Is there a gap in a qubit chain with the moves 001 ↔ 010 and 011 ↔ 110?

Each site of an infinite chain has the states |0⟩, |1⟩, and H = Σhᵢ, where hᵢ acts on 3 consecutive sites as P₁ + P₂ + P₃, with orthogonal projectors on
P₁: |001⟩ − 2|010⟩
P₂: |011⟩ − 3|110⟩
P₃: the span of |100⟩, |101⟩, |111⟩
Bound Δ, the infimum of the positive spectrum over all finite defects and domain walls between zero-energy states.

All bounds are rounded outwards (lower ones down, upper ones up). The percentage width comes from the printed bounds, as does the percentage after “at least”, which is rounded down.

The moves conserve the count N(1). Up to period 3, the repeating pattern on which no term acts is 0.

Upper bounds. H maps a finite defect in such patterns only to other shapes and positions of it, and any positive level among these is at least Δ (z is the Bloch phase per step, tried at ±1). A search of hundreds of defects for low levels gave this example:
- …000 1 000… only hops, in steps of 1. On it 5H = 10 − 2z − 2z⁻¹. At z = 1 this is 6/5.

On 4 sites, h₁+h₂ splits the strings on which it acts into connected classes:
0001 0010 0100: [[1,−2,0], [−2,5,−2], [0,−2,9]]/5, characteristic polynomial (x − 1)(25x² − 50x + 1), eigenvalues (5 − 2√6)/5, 1, (5 + 2√6)/5
0011 0101 0110 1100: [[3,−4,−3,0], [−4,18,0,0], [−3,0,10,−3], [0,0,−3,19]]/10, eigenvalues 1/10, 1, 19/10, 2
0111 1101 (and 2 more with this spectrum): [[11,−3], [−3,19]]/10, eigenvalues 1, 2
1000: 1
1111: 2

On 5 sites, h₁+h₂+h₃ has these classes:
00001 00010 00100 01000: [[1,−2,0,0], [−2,5,−2,0], [0,−2,10,−2], [0,0,−2,9]]/5, characteristic polynomial (x − 1)(25x³ − 100x² + 97x − 2), eigenvalues 0.0211, 1, 1.59, 2.39
00011 00101 00110 01001 01010 01100 11000: [[3,−4,−3,0,0,0,0], [−4,20,0,−4,0,0,0], [−3,0,12,0,−4,−3,0], [0,−4,0,20,−4,0,0], [0,0,−4,−4,26,0,0], [0,0,−3,0,0,20,−3], [0,0,0,0,0,−3,19]]/10, eigenvalues 0.116, 1.08, 1.57, 1.70, …
00111 01011 01101 01110 11001 11010: [[13,−4,−3,0,0,0], [−4,19,0,−3,0,0], [−3,0,20,0,−3,0], [0,−3,0,20,0,−3], [0,0,−3,0,21,−4], [0,0,0,−3,−4,27]]/10, eigenvalues 1, 17/10 (×2), 23/10 (×2), 3
01111 11011 11110: [[21,−3,0], [−3,20,−3], [0,−3,29]]/10, eigenvalues 17/10, 23/10, 3
10000: 1
10001 10010 10100: [[6,−2,0], [−2,10,−2], [0,−2,14]]/5, characteristic polynomial (x − 2)(25x² − 100x + 76), eigenvalues (10 − 2√6)/5, 2, (10 + 2√6)/5
10011 10101 10110 11100: [[13,−4,−3,0], [−4,28,0,0], [−3,0,20,−3], [0,0,−3,29]]/10, eigenvalues 11/10, 2, 29/10, 3
10111 11101: [[21,−3], [−3,29]]/10, eigenvalues 2, 3
11111: 3

A short certificate, checked exactly, is M = 0.88{h₁,h₂} + 0.12{h₂,h₃} + {h₁,h₃} + ΣᵢΣ_P aᵢ(P) Pᵢ ≥ 0, where h = ΣP:
projector | a₁, a₂, a₃ | 1 − Σa
P₁ | −0.67, 0.6, 0.04 | 1.03
P₂ | −0.7, 0, 0.67 | 1.03
P₃ | 0.01, −0.25, 0.21 | 1.03
The anticommutators have total weight 1 at each distance up to 2, as in H², and farther terms commute and have products ≥ 0. So the translates of M add up to at most H² − 1.03H, and Δ ≥ 1.03.

Lower bounds. Let εₘ be the least nonzero level of m consecutive terms with open ends. Terms more than 2 apart commute, so their products are ≥ 0, and ‖h‖ ≤ 1. Squaring the block and adding its translates, as Knabe did, then gives Δ ≥ (mεₘ − 2²)/(m − 2), which no length below makes positive. More flexibly, a semidefinite program makes Σᵢⱼhᵢhⱼ/(m − |i − j|) − γΣhᵢ/m + Y⊗1 − 1⊗Y ≥ 0 on the block, where Y acts on the excited states of m − 1 terms, within each class of strings that they connect. Over all translates Y cancels and only distant products are missing, so H² ≥ γH and Δ ≥ γ.
m | largest matrix | εₘ ≥ | in the class of | unknowns in Y | γ | seconds
3 | 7 | 0.0210 | 00001 | 27 | 1.19999 | 0.05
4 | 13 | 0.0211 | 000001 | – | not run | 0.01
5 | 24 | 0.0211 | 0000001 | – | not run | 0.02
6 | 46 | 0.0211 | 00000001 | – | not run | 0.04
7 | 86 | 0.0211 | 000000001 | – | not run | 0.06
8 | 166 | 0.0211 | 0000000001 | – | not run | 0.09
9 | 314 | 0.0211 | 00000000001 | – | not run | 0.3

What mattered at m = 3. Each version of that inequality is limited by a worst block state (uncertified), whose products at distance 0, 1, … add up to about the best γ, in units of its energy. With Y = 0 it has 1, 57, 42% of its energy on successive terms, whereas Y forces equal shares.
version | % of its energy in the leading parts of h | products by distance | γ
Y = 0 | P₁: 64, P₃: 36 | 1.000, −1.504, 0.124 | none
full | P₃: 83, P₁: 17 | 1.000, 0.533, −0.333 | 1.19999

So 1.19999 ≤ Δ ≤ 6/5, a width of under 0.001% of the upper bound. The level ε₉ ≤ 0.0212, with ≈0, ≈0, ≈0, ≈0, ≈0, <1, 2, 54, 44% of its energy on successive terms, lies at least 98% below Δ: the ends put it inside the bulk gap.